Moment hierarchy for the spin-1/2 anisotropic XY model on a modulated square lattice, J = (1, 0.5, 0.8, 0.5), η = −0.5

Spins 1/2 with Pauli matrices X, Y, Z sit on an infinite square lattice with a periodic pattern of couplings. Its 2D cell has seven sites (A1, A2, B1, B2, C1, C2, D), and B2(1,0) is B2 shifted by (1,0) cells. Each cell's 14 bonds form four symmetry classes:
class 1, J₁ = 1: A1–B2, A1–B2(1,0), A2–B1, A2–B1(1,0) (making chains)
class 2, J₂ = 0.5: A1–C1, A1–C1(1,0), A2–C2, A2–C2(−1,0) (making chains)
class 3, J₃ = 0.8: C1–C2, C1–C2(−1,0) (making chains)
class 4, J₄ = 0.5: B1–D, B1–D(−1,0), B2–D(0,−1), B2–D(1,−1) (making one-dimensional strands)
H = Σ J (XᵢXⱼ + η YᵢYⱼ) counts each bond once, with η = −0.5. Bound the ground-state energy per site, e.

Bounds and proved ranges are rounded outwards (lower ends down, upper ends up). Gaps and percentages come from the printed numbers.

Let x₁, x₂, x₃, x₄ be the means of ⟨XX⟩ over each class and y₁, y₂, y₃, y₄ those of ⟨YY⟩ over each class. Then e = (4/7)x₁ + (2/7)x₂ + (8/35)x₃ + (2/7)x₄ − (2/7)y₁ − (1/7)y₂ − (4/35)y₃ − (1/7)y₄. One bond splits into blocks with ZZ = −1 and 1, with levels −0.5, 0.5, −1.5, 1.5 in class 1; −0.25, 0.25, −0.75, 0.75 in classes 2 and 4; −0.4, 0.4, −1.2, 1.2 in class 3. Term by term, e ≥ −(4/7) × 1.5 − (8/7) × 0.75 − (2/7) × 1.2 > −2.0572.

Any state bounds e from above. These repeat a unit along the given cell vectors, perhaps with commuting or disjoint gates on top, so that interval arithmetic can evaluate them on the infinite lattice.
optimized unit | repeated by | e ≤
28 unentangled spins | (2,−4) (1,0) | −1.3714
28 spins with 56 commuting gates exp(−iθSᶻSᶻ), one a bond, in local axes | (2,−4) (1,0) | −1.4034
two 14-site clusters | (2,0) (0,2) | −1.3950
two 14-site clusters joined by six 4-site and one 2-site gate | (2,0) (0,2) | −1.4039

The matrix ⟨P†Q⟩ over any list of operators is positive semidefinite in every state. A ground state averaged over symmetries keeps its energy, so entries can be equated under translations and 4 point operations, and many vanish or coincide by spin symmetries and time reversal. Optimizing over the remaining entries, or moments, is a semidefinite program, whose dual certificate is verified in interval arithmetic. Lists are centred on A1, B1, C1 and D, with 1 included, and reach is the sum of an operator's sites' distances from the centre, in bonds. For example, with A1, B2, C1, B2(1,0) as sites 0 to 3, the matrix's real part includes
P \ Q | X₀ | X₁ | X₂ | iZ₀Y₂ | iZ₀Y₃
X₀ | 1 | x₁ | x₂ | y₂ | y₁
X₁ | x₁ | 1 | ⟨X₁X₂⟩ | 0 | 0
X₂ | x₂ | ⟨X₁X₂⟩ | 1 | −⟨Z₀Z₂⟩ | 0
iZ₀Y₂ | y₂ | 0 | −⟨Z₀Z₂⟩ | 1 | ⟨Y₂Y₃⟩
iZ₀Y₃ | y₁ | 0 | 0 | ⟨Y₂Y₃⟩ | 1

rung | operators added (how many at each centre) | moments | e ≥ | relative gap to −1.4039 | seconds
1 | X, Y, Z to reach 1 (15+15+15+15); H's own bond strings to reach 1 (8+8+8+8) | 48 | −1.5334 | 9.2% | <0.1
2 | X, Y, Z to reach 3 (75+75+75+75); H's own bond strings to reach 5 (72+72+72+72) | 1116 | −1.5334 | 9.2% | 0.7
3 | other Pauli strings on bonds to reach 1 (28+28+28+28) | 1396 | −1.4126 | 0.62% | 1
4 | X, Y, Z to reach 8 (435+435+435+435); other Pauli strings on bonds to reach 3 (112+112+112+112) | 4012 | −1.4097 | 0.41% | 24

Starting from rung 3's −1.4126, each group of operators is either dropped or extended by one shell, and the extensions' gains were used to choose rung 4:
operators | e ≥ if dropped | next reach (how many) | moments | e ≥ if extended
X, Y, Z | −1.4401 | 4 (123+123+123+123) | 1588 | −1.4109
H's own bond strings | −1.4126 | 7 (128+128+128+128) | 2382 | −1.4126
other Pauli strings on bonds | −1.5334 | 3 (112+112+112+112) | 2572 | −1.4109
Dropping other Pauli strings on bonds costs most, 0.1208 or 1389% of that rung's gap.

Rung 4 raises the −2.0572 found by hand to −1.4097, with a separate certificate that isn't printed. So −1.4097 ≤ e ≤ −1.4039, which is 0.0325 to 0.0383 below the unentangled state's −1.3714. Diagonalizing 14 sites with periods (2,0) (1,−1) gives an uncertified −1.1704, which the upper bound rules out for the infinite lattice. Minimizing and maximizing a mean under rung 3 and e ≤ −1.4039 bounds it too.
symmetry-averaged mean | rung 4, uncertified | best trial state | proved range
x₁ | −0.973 | −0.977 | −0.993 to −0.926
x₂ | −0.961 | −0.968 | −0.990 to −0.893
x₃ | −0.977 | −0.981 | not run
x₄ | −0.968 | −0.976 | not run
y₁ | 0.145 | 0.128 | not run
y₂ | 0.073 | 0.054 | not run
y₃ | 0.135 | 0.114 | not run
y₄ | 0.086 | 0.061 | −0.003 to 0.196
XX on A1–C2 (2 steps) | 0.956 | not run | 0.869 to 0.990
XX on A1–A1(1,0) (2 steps) | 0.954 | not run | 0.869 to 0.992
XX on A1–A2 (3 steps) | −0.947 | not run | −0.990 to −0.776
XX on A1–B2(−1,0) (3 steps) | −0.948 | not run | not run
XX on A1–B1(1,0) (4 steps) | 0.945 | not run | not run

At other values of η, rung 3 and a state with commuting gates, its repeating unit and angles chosen afresh for each row, give these bounds, beside some of the rung's uncertified means:
η | e ≥ | e ≤ | relative gap | y₁ | y₂ | y₃ | y₄ | XX on A1–C2
−1.1 | −1.6938 | −1.6210 | 4.5% | 0.78 | 0.73 | 0.79 | 0.75 | 0.28
−0.9 | −1.5350 | −1.4717 | 4.3% | 0.41 | 0.32 | 0.41 | 0.35 | 0.72
−0.7 | −1.4578 | −1.4332 | 1.7% | 0.24 | 0.15 | 0.24 | 0.18 | 0.89
−0.3 | −1.3858 | −1.3830 | 0.20% | 0.09 | 0.05 | 0.08 | 0.06 | 0.98
−0.1 | −1.3730 | −1.3727 | 0.022% | 0.03 | 0.01 | 0.03 | 0.02 | 1.00
0.3 | −1.3858 | −1.3830 | 0.20% | −0.09 | −0.05 | −0.08 | −0.06 | 0.98